An exciton on an ionized donor: a lower bound from the local energy, built term by term

Particles 1 and 2 move with masses 1 and 20 and charges −1 and 1, around a fixed particle 3 of charge 1. The distances of 1 and 2 from 3 are a and b, and from each other u. Throughout, ∇² stands for Σ∇ᵢ²/mᵢ and ∇f·∇g for Σ∇ᵢf·∇ᵢg/mᵢ, summed over the moving particles. E is the ground-state energy. In units with ħ = 1, in which the Coulomb energy of unit charges at unit distance is 1,
  H = −∇²/2 + V, with V = −1/a + 1/b − 1/u.
A large variational calculation gives E ≈ −0.55946 (computed), and the continuum starts at −0.5. The task is to prove a lower bound without a basis set.

The configurations are |a − b| ≤ u ≤ a + b. The cosines of the triangle's angles at 1, 2 and 3 are c₁ = (a² + u² − b²)/(2au), c₂ = (b² + u² − a²)/(2bu) and c = (a² + b² − u²)/(2ab). The lowest state is unique and has no nodes, so it is a function of a, b and u. With Δ = ∇²,
  |∇a|² = 1, |∇b|² = 1/20, |∇u|² = 21/20, ∇a·∇b = 0, ∇a·∇u = c₁, ∇b·∇u = c₂/20, Δa = 2/a, Δb = 1/(10b), Δu = 21/(10u).

The local energy of φ = exp(−S) is
  W = Hφ/φ = V + ΔS/2 − |∇S|²/2.
For any state ψ of this form, integration by parts gives ⟨ψ|H − W|ψ⟩ = ∫|∇ψ − ψ∇φ/φ|²/2 ≥ 0, so E ≥ inf W (Barta's inequality). Here S must be finite inside the region. It may have cusps, but no kink across a surface, which would add a delta function to W. W is concave in the coefficients of S, so optimizing them is a convex problem with one constraint for each configuration, and only a few constraints are active. Adding a multiple of f to S changes W at the rate Δf/2 − ∇S·∇f. It can raise the best bound by at most its coefficient times the sum of these rates, weighted by the active constraints' Lagrange multipliers. Limits are for ε → 0⁺. Where W diverges, the constraint is that its leading coefficient is not negative, and the rates are those of that coefficient. The rates use the printed coefficients. Multipliers and optimized values are only computed. The multipliers add up to 1, apart from those where W diverges, and negligible ones are left out. “Proved” means that W ≥ the bound, with its denominators cleared, was verified rigorously for all configurations by Bernstein subdivision. Proved bounds are rounded down, and the gaps and their percentages come from the bounds and E as printed.

Start with S = αa + βb + γu, for which
  W = (α − 1)/a + (β + 20)/(20b) + (21γ − 20)/(20u) − α²/2 − β²/40 − 21γ²/40 − αγc₁ − βγc₂/20.
With γ = 0.96, β = 0 and α = 1, E ≥ −1.95 is proved, which leaves a gap of 1.4 to the computed E.
At the optimum, the active constraints are:
  (1) a = 2, b = 1/ε, u = 1/ε + 2 (particle 2 far away, in line on opposite sides of 3): W → −α²/2 − αγ − β²/40 − βγ/20 − 21γ²/40 + α/2 − 1/2, multiplier 0.5
  (2) a = 1/ε + 2, b = 1/ε, u = 2 (both far away, in line on the same side of 3): W → −α²/2 − αγ − β²/40 + βγ/20 − 21γ²/40 + 21γ/40 − 1/2, multiplier 0.5
  (3) a = ε, b = 2 + ε, u = 2 (particle 1 at 3, in line on the same side of 3): εW → α − 1, multiplier 1.7
  (4) a = 2 + ε, b = 2, u = ε (particles 1 and 2 together): εW → 1.05γ − 1, multiplier 1.7
Constraint (1) lies on a = ℓ, b = 1/ε, u = 1/ε + ℓ for some ℓ, where
  W → (α − 1)/ℓ − (α + γ)²/2 − (β + γ)²/40.

Each new term comes from a scan of simple ones, with constants sized from the variational wave function. Every candidate in turn is added, with all the coefficients roughly optimized, and one is picked by how much of the gap it closes, with a penalty for a long Δf. The other candidates shown are sampled afterwards, favouring those that gain, but leaving out any that beat it or nearly tie. Pairs of the candidates shown are tried too, though some may be skipped. A pair is kept only if it looks clearly better than those tried that include the term picked and have no tiny coefficient. The search also tries dropping a term that it added earlier, or changing any constant in it. These tries are reported only when they are adopted.

Round 1. About 150 candidates are tried for a term δf, including these:
  f = ab/(2 + a + b), Δf = a/(10b(2 + a + b)) + 2b/(a(2 + a + b)) − a/(5(2 + a + b)²) − 4b/(2 + a + b)² + 21ab/(10(2 + a + b)³).
  f = au/(a + u), Δf = (21a⁴ + 20a³u − 20ab²u + 20au³ + 20u⁴)/(10au(a + u)³).
  f = ln(10 + a + u), Δf = 2/(a(10 + a + u)) + 21/(10u(10 + a + u)) − (41 + 40c₁)/(20(10 + a + u)²).
  f = u²/(a + b), Δf = 63/(10(a + b)) − 2u²/(a(a + b)²) − u²/(10b(a + b)²) − u(20c₁ + c₂)/(5(a + b)²) + 21u²/(10(a + b)³).
  f = ln(5 + a − b + u), Δf = 2/(a(5 + a − b + u)) − 1/(10b(5 + a − b + u)) + 21/(10u(5 + a − b + u)) − (21 + 20c₁ − c₂)/(10(5 + a − b + u)²).
One more from the sample is left out, because its weighted sum of rates is unreliable.
With all the coefficients optimized again:
  f | rates at (1), (2), (3), (4) | weighted sum | best δ | bound
  ab/(2 + a + b) | −1.46, −0.478, 0.5, 0 | −0.12 | no gain (meaning under about 1% of what is left to gain)
  au/(a + u) | −1.5, −1.5, 1, 1.1 | 2.1 | 0.25 | −1.48
  ln(10 + a + u) | 0, 0, 0.083, 0.088 | 0.29 | no gain
  u²/(a + b) | −2.5, 0, −1, 0 | −3.0 | −0.18 | −1.65
  ln(5 + a − b + u) | −0.40, −0.41, 0.2, 0.21 | 0.29 | no gain
Keep au/(a + u), so that S = αa + βb + γu + δau/(a + u).
With δ = 0.25, γ = 0.71, β = 0.2 and α = 0.75, E ≥ −1.49 is proved, which leaves a gap of 0.93.
At the optimum, the active constraints are:
  (1) a = 2, b = 1/ε, u = 1/ε + 2 (particle 2 far away, in line on opposite sides of 3): W → −α²/2 − αγ − αδ − β²/40 − βγ/20 − 21γ²/40 − γδ − δ²/2 + α/2 + δ/2 − 1/2, multiplier 0.76
  (2) a = 1/ε + 2, b = 1/ε, u = 2 (both far away, in line on the same side of 3): multiplier 0.24
  (3) a = ε, b = 2ε, u = ε (both at 3, in line on the same side of 3): εW → α + β/40 + 21γ/20 + δ/160 − 3/2, multiplier 0.85
  (4) a = 2 + ε, b = 2, u = ε (particles 1 and 2 together): εW → 1.05γ + 1.05δ − 1, multiplier 0.69
  (5) a = ε, b = 2 + ε, u = 2 (particle 1 at 3, in line on the same side of 3): εW → α + δ − 1, multiplier 0.48
Constraint (2) lies on a = 1/ε + ℓ, b = 1/ε, u = ℓ for some ℓ, where
  W → (21γ + 21δ − 20)/(20ℓ) − (α + γ + δ)²/2 − (β − γ − δ)²/40.

Round 2. About 150 candidates are tried for a term ηf, including these:
  f = ln(1 + a + u), Δf = 2/(a(1 + a + u)) + 21/(10u(1 + a + u)) − (41 + 40c₁)/(20(1 + a + u)²).
  f = au/(1 + a + u), Δf = 21a/(10u(1 + a + u)) + 2u/(a(1 + a + u)) + 2c₁/(1 + a + u) − a(21 + 10c₁)/(5(1 + a + u)²) − 2u(2 + c₁)/(1 + a + u)² + au(41 + 40c₁)/(10(1 + a + u)³).
  f = ln(10 + a + u).
  f = ln(5 + (a − b)²), Δf = 4(a − b)/(a(5 + (a − b)²)) − (a − b)/(5b(5 + (a − b)²)) + 21/(10(5 + (a − b)²)) − 21(a − b)²/(5(5 + (a − b)²)²).
  f = ab/(a + b + u), Δf = a/(10b(a + b + u)) + 2b/(a(a + b + u)) − a(2 + c₂)/(10(a + b + u)²) − 21ab/(10u(a + b + u)²) − 2b(2 + c₁)/(a + b + u)² + ab(21 + 20c₁ + c₂)/(5(a + b + u)³).
  f = 1/(5 + b + u), Δf = −1/(10b(5 + b + u)²) − 21/(10u(5 + b + u)²) + (11 + c₂)/(5(5 + b + u)³).
  f = b²/(1 + b), Δf = 3/(10(1 + b)) − 3b/(10(1 + b)²) + b²/(10(1 + b)³).
With all the coefficients optimized again:
  f | rates at (1), (2), (3), (4), (5) | weighted sum | best η | bound
  ln(1 + a + u) | 0, 0, 2.1, 0.35, 0.33 | 2.2 | 1.0 | −0.84
  au/(1 + a + u) | −1.2, −1.2, 0, 0.7, 0.67 | −0.40 | −1.3 | −1.47
  ln(10 + a + u) | 0, 0, 0.21, 0.088, 0.083 | 0.28 | 11 | −1.13
  ln(5 + (a − b)²) | 0, −0.76, 0, 0, −0.44 | −0.39 | no gain
  ab/(a + b + u) | −0.61, −0.11, 0.25, −0.26, 0.5 | −0.22 | no gain
  1/(5 + b + u) | 0, 0, −0.043, −0.021, 0 | −0.051 | −34 | −0.94
  b²/(1 + b) | −0.046, 0.038, 0, 0, 0 | −0.026 | −7.1 | −1.37
Keep ln(1 + a + u), so that S = αa + βb + γu + δau/(a + u) + η ln(1 + a + u).
With η = 1, δ = 1.18, γ = 0.02, β = 0.7 and α = 0.09, E ≥ −0.85 is proved, which leaves a gap of 0.29.
At the optimum, the active constraints are:
  (1) a = 0.57, b = 1.97, u = 2.54 (in line on opposite sides of 3): multiplier 0.35
  (2) a = 2.57, b = 2, u = 0.57 (in line on the same side of 3): multiplier 0.32
  (3) a = 0.71, b = 1.17, u = 0.72 (35° apart as seen from 3): multiplier 0.3
  (4) a = 1/ε, b = 1/ε², u = 1/ε² + 1/ε (both far away, in line on opposite sides of 3): W → −α²/2 − αγ − αδ − β²/40 − βγ/20 − 21γ²/40 − γδ − δ²/2, multiplier 0.03

Round 3. About 140 candidates are tried for a term ζf, including these:
  f = (b − u)/(2 + a), Δf = 1/(10b(2 + a)) − 21/(10u(2 + a)) − 2(b − u)/(a(2 + a)²) + 2c₁/(2 + a)² + 2(b − u)/(2 + a)³.
  f = b(u − a)/(1 + a + u).
  f = au/(2 + a + b + u), Δf = 21a/(10u(2 + a + b + u)) + 2u/(a(2 + a + b + u)) + 2c₁/(2 + a + b + u) − a(42 + 20c₁ + c₂)/(10(2 + a + b + u)²) − au/(10b(2 + a + b + u)²) − 2u(2 + c₁)/(2 + a + b + u)² + au(21 + 20c₁ + c₂)/(5(2 + a + b + u)³).
  f = (u − a)²/(1 + b), Δf = −4(u − a)/(a(1 + b)) + 21(u − a)/(5u(1 + b)) + (41 − 40c₁)/(10(1 + b)) − (u − a)²/(10b(1 + b)²) − c₂(u − a)/(5(1 + b)²) + (u − a)²/(10(1 + b)³).
  f = (u − a)²/(10 + b), Δf = −4(u − a)/(a(10 + b)) + 21(u − a)/(5u(10 + b)) + (41 − 40c₁)/(10(10 + b)) − (u − a)²/(10b(10 + b)²) − c₂(u − a)/(5(10 + b)²) + (u − a)²/(10(10 + b)³).
  f = b²/(a + u), Δf = 3/(10(a + u)) − 2b²/(a(a + u)²) − 21b²/(10u(a + u)²) − bc₂/(5(a + u)²) + b²(41 + 40c₁)/(10(a + u)³).
  f = ln(1 + b), Δf = 1/(10b(1 + b)) − 1/(20(1 + b)²).
With all the coefficients optimized again:
  f | rates at (1), (2), (3), (4) | weighted sum | best ζ | bound
  (b − u)/(2 + a) | 0.55, 0.055, −0.43, 0 | 0.081 | 0.70 | −0.794
  b(u − a)/(1 + a + u) | −0.28, 0.27, 0.048, 2.5 | 0.078 | no gain
  au/(2 + a + b + u) | 0.088, 0.11, 0.12, −0.65 | 0.083 | 2.2 | −0.680
  (u − a)²/(1 + b) | −1.8, −1.9, 1.3, −0.036 | −0.85 | −0.27 | −0.660
  (u − a)²/(10 + b) | −0.45, −0.48, 0.24, −0.036 | −0.24 | −0.043 | −0.836
  b²/(a + u) | 0.78, 0.87, −0.61, 2.5 | 0.44 | 0.19 | −0.825
  ln(1 + b) | −0.011, 0.011, −0.015, 0 | −0.0048 | −3.6 | −0.834
Keep (u − a)²/(1 + b), so that S = αa + βb + γu + δau/(a + u) + η ln(1 + a + u) + ζ(u − a)²/(1 + b).
With ζ = −0.27, η = 0.41, δ = 0.006, γ = 0.54, β = 0.2 and α = 0.59, E ≥ −0.665 is proved, which leaves a gap of 0.11.
At the optimum, the active constraints are:
  (1) a = 0.73, b = 2.03, u = 2.22 (95° apart as seen from 3): multiplier 0.68
  (2) a = 2.07, b = 1.89, u = 0.66 (18° apart as seen from 3): multiplier 0.25
  (3) a = 1/ε, b = 1/ε² + 1/ε, u = 1/ε² (both far away, in line on the same side of 3): multiplier 0.05
  (4) a = 1/ε² + 1/ε, b = 1/ε², u = 1/ε (both far away, in line on the same side of 3): multiplier 0.02
  (5) a = ε, b = ε + ε², u = ε² (both at 3, in line on the same side of 3): ε²W → 1.05γ + 1.05δ + 1.05η − 1, multiplier 0.095

Round 4. The term au/(a + u) now adds little, as the others alone can reach −0.661.
Drop it, so that S = αa + βb + γu + η ln(1 + a + u) + ζ(u − a)²/(1 + b).
With ζ = −0.27, η = 0.42, γ = 0.54, β = 0.1 and α = 0.6, E ≥ −0.665 is proved, which leaves a gap of 0.11.
At the optimum, the active constraints are:
  (1) a = 0.73, b = 2.03, u = 2.22 (95° apart as seen from 3): multiplier 0.69
  (2) a = 2.15, b = 1.94, u = 0.69 (19° apart as seen from 3): multiplier 0.25
  (3) a = 1/ε, b = 1/ε² + 1/ε, u = 1/ε² (both far away, in line on the same side of 3): W → −α²/2 + αγ + 4αζ − β²/40 − βγ/20 − βζ/20 − 21γ²/40 − 81γζ/20 − 321ζ²/40, multiplier 0.05
  (4) a = 2/ε, b = 1/ε, u = 1/ε (both far away, in line on the same side of 3): W → −α²/2 − αγ − β²/40 + βγ/20 − βζ/20 − 21γ²/40 + γζ/20 − ζ²/40, multiplier 0.01
  (5) a = ε, b = ε + ε², u = ε² (both at 3, in line on the same side of 3): ε²W → 1.05γ + 1.05η − 1, multiplier 0.1

Round 5. About 140 candidates are tried for a term δf, including these:
  f = (a − b)²/(2 + a + b)², Δf = 4(a − b)/(a(2 + a + b)²) − (a − b)/(5b(2 + a + b)²) + 21/(10(2 + a + b)²) − 4(a − b)²/(a(2 + a + b)³) − (a − b)²/(5b(2 + a + b)³) − 38(a − b)/(5(2 + a + b)³) + 63(a − b)²/(10(2 + a + b)⁴).
  f = a²/(2 + b + u), Δf = 6/(2 + b + u) − a²/(10b(2 + b + u)²) − 21a²/(10u(2 + b + u)²) − 4ac₁/(2 + b + u)² + a²(11 + c₂)/(5(2 + b + u)³).
  f = b/(1 + a + u), Δf = 1/(10b(1 + a + u)) − 2b/(a(1 + a + u)²) − 21b/(10u(1 + a + u)²) − c₂/(10(1 + a + u)²) + b(41 + 40c₁)/(10(1 + a + u)³).
  f = au/(1 + a + u).
  f = ln(1 + a − b + u), Δf = 2/(a(1 + a − b + u)) − 1/(10b(1 + a − b + u)) + 21/(10u(1 + a − b + u)) − (21 + 20c₁ − c₂)/(10(1 + a − b + u)²).
  f = (a − b)²/(5 + a + b)², Δf = 4(a − b)/(a(5 + a + b)²) − (a − b)/(5b(5 + a + b)²) + 21/(10(5 + a + b)²) − 4(a − b)²/(a(5 + a + b)³) − (a − b)²/(5b(5 + a + b)³) − 38(a − b)/(5(5 + a + b)³) + 63(a − b)²/(10(5 + a + b)⁴).
With all the coefficients optimized again:
  f | rates at (1), (2), (3), (4), (5) | weighted sum | best δ | bound
  (a − b)²/(2 + a + b)² | 0.067, 0.020, 0, 0, 0 | 0.051 | 0.16 | −0.656
  a²/(2 + b + u) | 0.21, −0.27, 0, −1.1, 0 | 0.066 | no gain
  b/(1 + a + u) | 0.10, 0.11, 0, 0, 0 | 0.097 | 0.95 | −0.624
  au/(1 + a + u) | −0.0063, 0.043, −1.1, −0.65, 0 | −0.055 | −0.35 | −0.657
  ln(1 + a − b + u) | −0.43, −0.44, 0, 0, 1.1 | −0.30 | −0.11 | −0.638
  (a − b)²/(5 + a + b)² | 0.017, 0.0096, 0, 0, 0 | 0.014 | 0.45 | −0.657
Keep b/(1 + a + u), so that S = αa + βb + γu + η ln(1 + a + u) + ζ(u − a)²/(1 + b) + δb/(1 + a + u).
With δ = 1, ζ = −0.265, η = 0.97, γ = 0.52, β = −0.1 and α = 0.578, E ≥ −0.626 is proved, which leaves a gap of 0.067.

So far, S = 0.578a − 0.1b + 0.52u + 0.97 ln(1 + a + u) − 0.265(u − a)²/(1 + b) + b/(1 + a + u)
gives E ≥ −0.626. The gap is 4.8% of the first one, and 110% of the binding energy. Optimized, all the terms give −0.624, and leaving out one that was added earlier would give:
  without ln(1 + a + u): −1.93
  without (u − a)²/(1 + b): −1.93

The search went further. Those steps are left out, as each gained little or was not proved, but they did lead to a better bound. The best one proved is E ≥ −0.619, which leaves a gap of 0.060, and comes from
  S = 0.57a − 0.4b + 0.51u + 1.72 ln(1 + a + u) − 0.26(u − a)²/(1 + b) + 3.4b/(1 + a + u) − b²/(1 + a + u)².